Three biased qubits on a triangle with XX coupling, and one mode with longitudinal coupling

With Pauli matrices X, Y, Z and an untruncated oscillator a, in units of a's quantum,
H = 0.5(X₁ + X₂ + X₃) + 0.25(Z₁ + Z₂ + Z₃) − 0.5(X₁X₂ + X₁X₃ + X₂X₃) + a†a + 0.5Z₂(a + a†).
Bound the ground energy E from below, by sums of squares and by constraints on the ground state's moments.

Bounds are rounded outwards (lower ones down, upper ones up). Gaps and percentages come from the printed numbers, unless stated otherwise.

H is real and commutes with the relabelling (3 → 1, 1 → 3). A Ritz state with up to 6 quanta gives E ≤ −3.13431553, which is S ≈ 0.0718 below the uncoupled level at −3.0624996. Dropping the square A†A with A = 0.5Z₂ + a leaves −0.25 + 0.5(X₁ + X₂ + X₃) + 0.25(Z₁ + Z₂ + Z₃) − 0.5(X₁X₂ + X₁X₃ + X₂X₃), so E ≥ −3.3125, a gap of 2.5 S.

Any other squares A†A may be dropped too, if what remains acts on the qubits alone. Letting A combine a, a† and qubit operators of the same symmetry gives −3.1364, closing 99% of that gap. Further terms in A, the best pair first, with the runners-up in brackets:
X₂a and X₂a†: −3.13459, 99.8% closed (in their place, the pair with X₁X₂X₃a would reach about −3.13463 and that with Z₂a −3.13596).

Pruned and rounded, such a certificate is H = R + Σ Qᵢⱼvᵢ†vⱼ, with Q positive semidefinite and given by its lower triangle:
v = (X₂, iY₂, Z₂, a, a†),
Q = [0.028; −0.125, 0.693; −0.117, 0.709, 0.749; 0.035, 0.177, 0.326, 0.952; −0.035, 0.177, 0.174, 0, 0.048].
Expanding reproduces H's terms with oscillators, here up to adjoints and relabelling:
Z₂a: 0.326 + 0.174 = 0.5
a†a: 0.952 + 0.048 = 1
X₂a: 0.035 − 0.035 = 0
iY₂a: −0.177 + 0.177 = 0
What remains is R = −1.518 + 0.5(X₁ + X₃) + 0.25(Z₁ + Z₃) − 0.918X₂ − 0.5(X₁X₂ + X₁X₃ + X₂X₃), whose lowest eigenvalue gives E ≥ −3.144. This short version closes 95% of the first gap.

Allowing every A that is linear in the oscillator is the same as minimizing ⟨H⟩ over moments of degree 2 with all ⟨A†A⟩ ≥ 0, and gives −3.134382. An eigenstate also has ⟨[H, O]⟩ = 0, which that optimum violates. Of the most violated cases, these four gain most, with shares from unrounded bounds:
[H, Z₁a²] = −Z₁Z₂a − iY₁a² − 2Z₁a² + i(Y₁X₂a² + Y₁X₃a²) has the mean −0.0042. Imposed alone, it closes 28% of what is left.
[H, iY₁a²] = −iY₁Z₂a + 0.5X₁a² − 2iY₁a² − Z₁a² + Z₁X₂a² + Z₁X₃a² has the mean −0.0038. Imposed alone, it closes 27% of what is left.
[H, X₁Z₃a²] = −X₁Z₂Z₃a + iY₃a² − iX₁Y₃a² − 2X₁Z₃a² + 0.5iY₁Z₃a² + iX₁X₂Y₃a² has the mean 0.0038. Imposed alone, it closes 26% of what is left.
[H, iX₁Y₃a²] = −iX₁Z₂Y₃a + Z₃a² + 0.5(X₁X₃a² − Y₁Y₃a²) − 2iX₁Y₃a² − X₁Z₃a² + X₁X₂Z₃a² has the mean 0.0036. Imposed alone, it closes 23% of what is left.
A ground state has ⟨O†[H, O]⟩ ≥ 0 as well, since O cannot lower its energy. One case limits the fourth moment:
O = a²: ⟨Z₂a†²a + 2a†²a²⟩ ≤ 0.

In the table O runs over the products whose commutator fits the degree, and ⟨Oᵢ†[H, Oⱼ]⟩ is a positive matrix. A row keeps the bound from a subset of its constraints if that came out higher.
constraints | moments | lower bound | gap/S | time
degree 2: squares | 127 | −3.134382 | 9.3e-4 | 30 ms
and [H, O] | 127 | −3.134328 | 1.7e-4 | 50 ms
and O†[H, O] | 127 | −3.1343169* | 1.9e-5 | 1 s
degree 4: squares alone | 311 | −3.134382 | 9.3e-4 | 0.3 s
and O†[H, O] for O = a² | 311 | −3.13431573 | 2.8e-6 | 0.3 s
and [H, O] | 311 | −3.13431560 | 9.7e-7 | 0.4 s
and O†[H, O] | 311 | −3.13431560* | 9.7e-7 | 10 s
*Proved, but the solver was too inaccurate to tell whether these constraints give more.
Squares of degree 4 alone gain nothing, as their quartic terms cannot cancel. The solver's residuals are bounded with the ground state's ‖aᵏψ‖ ≤ 0.5ᵏ, which follows from taking those powers for O. Maximizing ⟨H⟩ under the last row's constraints gives E ≤ −3.1343154 with no trial state.

With ⟨H⟩ held below the Ritz bound, the sixth row encloses these moments of the equal mixture of ground states:
moment | first row's optimum (uncertified) | proved
⟨X₁⟩ | −0.985 | [−0.9854, −0.9853]
⟨Z₁⟩ | −0.170 | [−0.1700, −0.1699]
⟨X₂⟩ | −0.945 | [−0.9451, −0.9450]
⟨Z₂⟩ | −0.209 | [−0.2091, −0.2090]
⟨X₁X₂⟩ | 0.932 | [0.9320, 0.9321]
⟨X₁X₃⟩ | 0.971 | [0.9712, 0.9713]
⟨Z₂a⟩ | −0.153 | [−0.1528, −0.1527]
⟨a²⟩ | 0.077 | [0.0763, 0.0764]
⟨a†a⟩ | 0.031 | [0.0311, 0.0312]